TM gap above band 6 of a rectangular photonic crystal of square rods, with plane group p2gg

Light in the plane of an infinite crystal obeys −∇²E = (2πν)² εE, for the field perpendicular to the plane, where ν is 1 over the vacuum wavelength. The cell is spanned by perpendicular vectors of lengths 1 and 1.5. With centres in fractional coordinates, ε = 6 in squares of side 0.12 (parallel to the axes) centred at (0.2, 3/4), (0.3, 1/4), (0.7, 3/4) and (0.8, 1/4); ε = 6 in squares of side 0.24 (parallel to the axes) centred at (0, 0) and (1/2, 1/2); and ε = 1 elsewhere. Bound max ν₆(k) and min ν₇(k) over the Brillouin zone.

Bounds, including that on |k|, are rounded outwards (lower ones down, upper ones up). So are the percentages that bound gap/midgap, which come from the printed bounds on ν.

Wave vectors are listed in the reciprocal basis, so exp(2πi G·r) is periodic for integers G = (h, j), and |G|² = h² + (4/9)j². The squares fill f = 4×0.12²/1.5 ≈ 0.03840 and 2×0.24²/1.5 ≈ 0.07680 of the cell. So ε has mean 1.576 and Fourier coefficients 5 × Σ f F S, where F is the product of sin x/x at x = π × side × each Cartesian component of G, and S is the mean of exp(−2πi G·r) over the centres. These are the first few, with each entry calculated from unrounded values:

G | G² | F | S | coefficient
(0, 1) | 4/9 | 0.990, 0.958 | 0, 0 | 0
(1, 0) | 1 | 0.976, 0.908 | 0, 0 | 0
(1, 1) | 13/9 | 0.966, 0.870 | 0, 1 | 0.334
(0, 2) | 16/9 | 0.958, 0.840 | −1, 1 | 0.138
(1, 2) | 25/9 | 0.936, 0.763 | 0, 0 | 0
(2, 0) | 4 | 0.908, 0.662 | −0.809, 1 | 0.113
(0, 3) | 4 | 0.908, 0.662 | 0, 0 | 0

Write [g] for a function's matrix in the kept plane waves. Ritz's method, with [ε], gives upper bounds. By Cauchy–Schwarz, multiplication by a positive g is at least the operator that is [1/g]⁻¹ on those waves and 0 on the rest. Apply that to g = c − ε, with a constant c > 6. The omitted waves then decouple and see ε = c. So replacing [ε] by c − [1/g]⁻¹ gives lower bounds, so long as each omitted wave has |k + G|² ≥ cν².

Symmetry and time reversal leave 1/4 of the zone, a quadrilateral with corners Γ = (0, 0), Y = (0, 1/2), X = (1/2, 0) and S = (1/2, 1/2). There |k| ≤ 0.601, so c = (least omitted |G| − 0.601)²/1.05², rounded down, serves up to ν = 1.05. Where a coarse search puts the edges:

waves | next G² | c | ν₆ at (0, 1/4) | ν₇ at (0, 1/8) | time
15 | 4 | 1.77 | ≤ 0.868, no lower bound | ≤ 0.934, no lower bound | 3 ms
47 | 97/9 | 6.52 | [0.632, 0.851] | [0.781, 0.911] | 7 ms
133 | 256/9 | 20.3 | [0.818, 0.835] | [0.8919, 0.8999] | 25 ms
349 | 676/9 | 59 | [0.8292, 0.8319] | [0.8969, 0.8984] | 0.2 s

With 349 waves, the symmetry points and corners have:

k | vacuum ν² | ν₆ | ν₇
Γ | 0, 4/9 (×2), 1 (×2), 13/9 (×4) | [0.828, 0.830] | [0.898, 0.900]
Y | 1/9 (×2), 1 (×2), 10/9 (×4) | [0.809, 0.812] | [0.954, 0.956]
X | 1/4 (×2), 25/36 (×4), 73/36 (×4) | [0.669, 0.672] | [0.982, 0.986]
S | 13/36 (×4), 5/4 (×4) | [0.773, 0.776] | [0.926, 0.930]

The quadratic form is convex in k. So on a triangle, the top Ritz value in the centre's six lowest states is greatest at a corner, and bounds ν₆ from above. Five triangles give ν₆ ≤ 0.8822:

corners | its ν there
Γ, Y, (1/4, 1/4) | 0.8702, 0.8507, 0.8362
Γ, (1/4, 0), (1/4, 1/4) | 0.8822, 0.7946, 0.8095
(1/4, 0), X, (1/4, 1/4) | 0.7892, 0.6812, 0.8187
(1/4, 1/4), Y, S | 0.8177, 0.8682, 0.8113
(1/4, 1/4), X, S | 0.8115, 0.6956, 0.8187

For ν₇, take the lower-bound form, replace it by its tangent in k at the centre, and add a large penalty, of rank six, on its own six lowest states there. The least eigenvalue is then at most ν₇², and concave in k, so it's least at a corner. Five triangles give ν₇ ≥ 0.8461:

corners | its ν there
Γ, Y, (1/4, 1/4) | 0.8515, 0.9048, 0.9342
Γ, (1/4, 0), (1/4, 1/4) | 0.8461, 0.9632, 0.9404
(1/4, 0), X, (1/4, 1/4) | 0.9648, 0.9663, 0.9352
(1/4, 1/4), Y, S | 0.9356, 0.8888, 0.8823
(1/4, 1/4), X, S | 0.9373, 0.9578, 0.8842

Now bisect the worst cell repeatedly, each half keeping its parent's bound if that is better.

triangles | max ν₆ ≤ | min ν₇ ≥ | gap/midgap ≥ | time
2 + 2 | 0.9297 | 0.7850 | not proved | 0.1 s
5 + 5 | 0.8822 | 0.8461 | not proved | 0.4 s
20 + 20 | 0.8414 | 0.8910 | 5.7% | 1.9 s
80 + 80 | 0.8358 | 0.8968 | 7.0% | 8.1 s
240 + 80 | 0.8355 | 0.8968 | 7.0% | 12 s

So 0.8355 < ν < 0.8968 has no TM mode. Conversely ν₆ ≥ 0.8326 at (1/16, 1/16) and ν₇ ≤ 0.8984 at (0, 1/8), which encloses both edges and limits the ratio to 7.7%. Before rounding, the cutoff's uncertainty in those two levels makes up 91% of the enclosures' combined width. Those two Ritz states hold 54% and 32% of their electric energy where ε = 6.

TE modes fill this gap: band 6 runs from below 0.766 at X to above 1.001 at Γ.

With 147 waves and other sizes:

side | max ν₆ | min ν₇
0.09, 0.21 | [0.892, 0.924] | [0.929, 0.954]
0.11, 0.23 | [0.836, 0.866] | [0.900, 0.923]
0.13, 0.25 | [0.792, 0.813] | [0.879, 0.888]
0.15, 0.27 | [0.748, 0.766] | [0.853, 0.870]

Raising ε anywhere lowers every frequency, so 0.866 < ν < 0.879 stays free of TM modes even if each side errs independently by up to 0.01.